The quadrupole moment Θ_xx of thiophenolate from energy bounds alone

Thiophenolate, C₆H₅S⁻, is the planar ring C(S)–CH–CH–CH–CH–CH, numbered 1 to 6 in that order, with S7 on C1. The ring atoms lie on a circle in the yz plane, with z pointing from its centre to C1 and numbers increasing from +z towards +y, and outside bonds are radial. Its bonds, and their symmetric copies, are C1–C2 = 1.43, C2–C3 = 1.39, C3–C4 = 1.40, C1–S7 = 1.74 and C–H = 1.09 Å. Ĥ is the Coulomb Hamiltonian of 8 π electrons (50 more are frozen) in 7 orbitals: π₁² π₂² π₃² π₄² of Hartree–Fock (RHF) in cc-pVDZ, and the 3 virtual π combinations closest to the STO-3G space. Its rounded integrals define a finite-basis problem, not the continuum one. Energies are in mEh, with totals counted from E(RHF) = −627.683 Eh. The Fock levels are π₁ −343, π₂ −203 (28% on C1), π₃ −184 (26% each on C3 and C5), π₄ −71 (63% on S7), π₅ 402 (26% each on C2 and C6), π₆ 406 (36% on C1) and π₇ 623 (20% on C1). Percentages are uncertified weights of orbitals on atoms and, below, of vectors in excitations i → a of the RHF determinant (only the largest are listed).

ψ is the lowest of 260 ¹A₁ states (in C₂v), and A is the quadrupole moment Θ_xx, ½Σq(3x² − r²) over all charges q, about the centre of nuclear charge (in ea₀²). Operators are projected on these states. Enclose ⟨A⟩ in ψ from the concavity of the lowest energy of Ĥ + λA, using a sharp floor under the second level and these trial states, found anew at each λ in fixed orbitals: configuration interaction truncated by excitation rank. Bounds are rounded outwards. Widths are taken from the printed bounds; other table entries, intermediate steps and diagnostics use unrounded values.

As exceptions, the worked example's bounds on ⟨A⟩, its δ, each λ* and ratios quoted in the text come from the printed numbers. The Ritz bound U is rounded up, and Temple's L down.

Shell by shell, RHF gives −27.998 (nuclei and frozen electrons) + 2×2.972 (π₁) + 2×3.952 (π₂) + 2×3.314 (π₃) + 2×6.190 (π₄) ≈ 4.86. A's spectrum lies between A₋ = −11.9 and A₊ = 25.7. With ψ as a trial state, the lowest ¹A₁ level of Ĥ + λ(A − 4.9) obeys E₀(λ) ≤ E₀(0) + λ(⟨A⟩ − 4.9). So ⟨A⟩ is enclosed by a Ritz bound U ≥ E₀(0) and Temple's L = E − σ²/(β − E) ≤ E₀(±λ), where E and σ are a trial state's mean energy and spread. β is the second level (at λ = 0, 84% π₄ → π₆) rounded down, and is proved by an untimed Cholesky factorization after lifting the lowest state. λ is in mEh per ea₀².

CISDT (134 functions) has U = −59.2. At λ = 20, L = −76.26 − 57.495²/(174 + 76.26) ≈ −89.5, so ⟨A⟩ ≥ 4.9 + (−89.5 + 59.2)/20 ≈ 3.3. At λ = −20, L = −76.47 − 58.425²/(208 + 76.47) ≈ −88.5, so ⟨A⟩ ≤ 4.9 + (−59.2 + 88.5)/20 ≈ 6.4.
λ | E | σ | β | L | ⟨A⟩
−100 | −520.9 | 81.9 | −335 | −557.0 | ≤ 9.9
−50 | −165.9 | 47.9 | 52 | −176.5 | ≤ 7.3
−20 | −76.5 | 58.4 | 208 | −88.5 | ≤ 6.4
−10 | −63.8 | 60.9 | 226 | −76.6 | ≤ 6.7
−5 | −60.5 | 61.4 | 226 | −73.7 | ≤ 7.8
0 | −59.3 | 61.4 | 221 | −72.8 | –
5 | −60.2 | 61.0 | 213 | −73.8 | ≥ 1.9
10 | −63.2 | 60.2 | 202 | −76.9 | ≥ 3.1
20 | −76.3 | 57.5 | 174 | −89.5 | ≥ 3.3
50 | −175.5 | 51.0 | 68 | −186.3 | ≥ 2.3
100 | −528.6 | 60.8 | −292 | −544.3 | ≥ 0.0

Summed over excited states, the uncertified curvature −E₀″(0) is χ = 2×0.926²/283 (84% π₄ → π₆) + 2×3.44²/433 (34% π₂ → π₆) + 2×1.70²/473 (34% π₄ → π₇) + 2×1.04²/571 (26% π₂ → π₇) + … ≈ 0.0831. If the uncertainty δ = U − L(0) = 13.6 and χ stayed constant, ±λ would give a width of 2δ/λ + χλ, which is least, 3.0, at λ* = √(27.2/0.0831) ≈ 18. Of the actual 3.1, rounding aside, about 57% comes from curvature, 35% from the errors of L and the rest from the error of U.

For each trial space, trying round λ in a range set by λ*, the excitation gap and A's spread, and with the width in units of 0.0869, the distance from RHF's 4.8561 to the uncertified true 4.9430:
trial | dimension | ms each | δ | λ* | best λ tried | lower | upper | width
RHF | 1 | <0.1 | 220 | 73 | ±20 | A₋ | 20 | 370
CISD | 51 | 0.2 | 17 | 20 | ±20 | 2.8 | 6.9 | 47
CISDT | 134 | 0.7 | 14 | 18 | ±20 | 3.3 | 6.4 | 36
CISDTQ | 222 | 2 | 0.24 | 2.4 | ±2 | 4.73 | 5.15 | 4.8
CISDTQ5 | 253 | 2 | 0.19 | 2.1 | ±2 | 4.76 | 5.13 | 4.3

From CISDT to CISDTQ5, δ shrinks 74-fold and the width 8.4-fold. Every interval contains the RHF value, 4.856, so the direction of the correlation shift is not decided. ⟨A⟩ is positive, as CISD is the first to prove. Of the uncertified shift, 0.0869, changes of occupation (chiefly π₂ −0.041, π₃ −0.067, π₄ −0.030, π₅ +0.072 and π₆ +0.066) supply 0.0620. The other 0.0249 is off-diagonal, A_pq times the density matrix, with its largest terms from π₂–π₆ (2×2.52×(−0.0235) ≈ −0.12), π₂–π₄ (2×1.26×0.0305 ≈ 0.077) and π₃–π₅ (2×2.05×0.0116 ≈ 0.048).